Two coupled potential curves

A particle on the line with two internal states has H = −d²/dx² + [[V₁, C], [C, V₂]] (ħ²/2m = 1), with V₁ = x² + x, V₂ = 9x² − 6x + 1 and C = 1. Enclose its lowest energy E₀.

Bounds are rounded outwards (lower ones down, upper ones up). Gaps and percentages come from the rounded numbers as printed.

Each channel obeys −d²/dx² ≥ W′ − W² with a W of its own. So with Uᵢ = Vᵢ + Wᵢ′ − Wᵢ², H ≥ E if U₁ > E and (U₁ − E)(U₂ − E) ≥ C² everywhere.

The uncoupled oscillators' W₁ = x + 1/2 and W₂ = 3x − 1 give the constants 3/4 and 3, so E₀ ≥ 15/8 − √((9/8)² + 1) = 15/8 − √145/8 > 0.369.

Take W₁ = 15x/16 + 3/8 and W₂ = 45x/16 − 5/8, and E = 7/16. Then
  U₁ − E = 31x²/256 + 19x/64 + 23/64 = (31/256)(x + 38/31)² + 11/62
  U₂ − E = 279x²/256 − 159x/64 + 191/64
  (U₁ − E)(U₂ − E) − C² = 8649x⁴/65536 + 93x³/4096 + 127x²/8192 − 7x/1024 + 297/4096 = (8649/65536)x²(x + 8/93)² + (119/8192)(x − 4/17)² + 4993/69632
so E₀ ≥ 7/16 > 0.437.

Upper bound. Put exp(−a(x − bᵢ)²/2) in channel i, with overlap exp(−a(b₁ − b₂)²/4). For a = 1, b₁ = −1/2 and b₂ = 1/4, the channels' energies are 1/2 + 1/2 − 1/4 = 3/4 and 1/2 + 9/2 + 1/16 = 81/16, and their coupling is e^(−9/64). So E₀ ≤ 93/32 − √((69/32)² + e^(−9/32)) < 0.582.

So 0.437 ≤ E₀ ≤ 0.582, a gap of 11% of the height above the lower adiabatic curve's minimum (1.32). Numerically (uncertified) E₀ ≈ 0.4985. On the same scale the lower bounds 0.369 and 0.437 miss it by 9.8% and 4.7%, and the upper by 6.3%.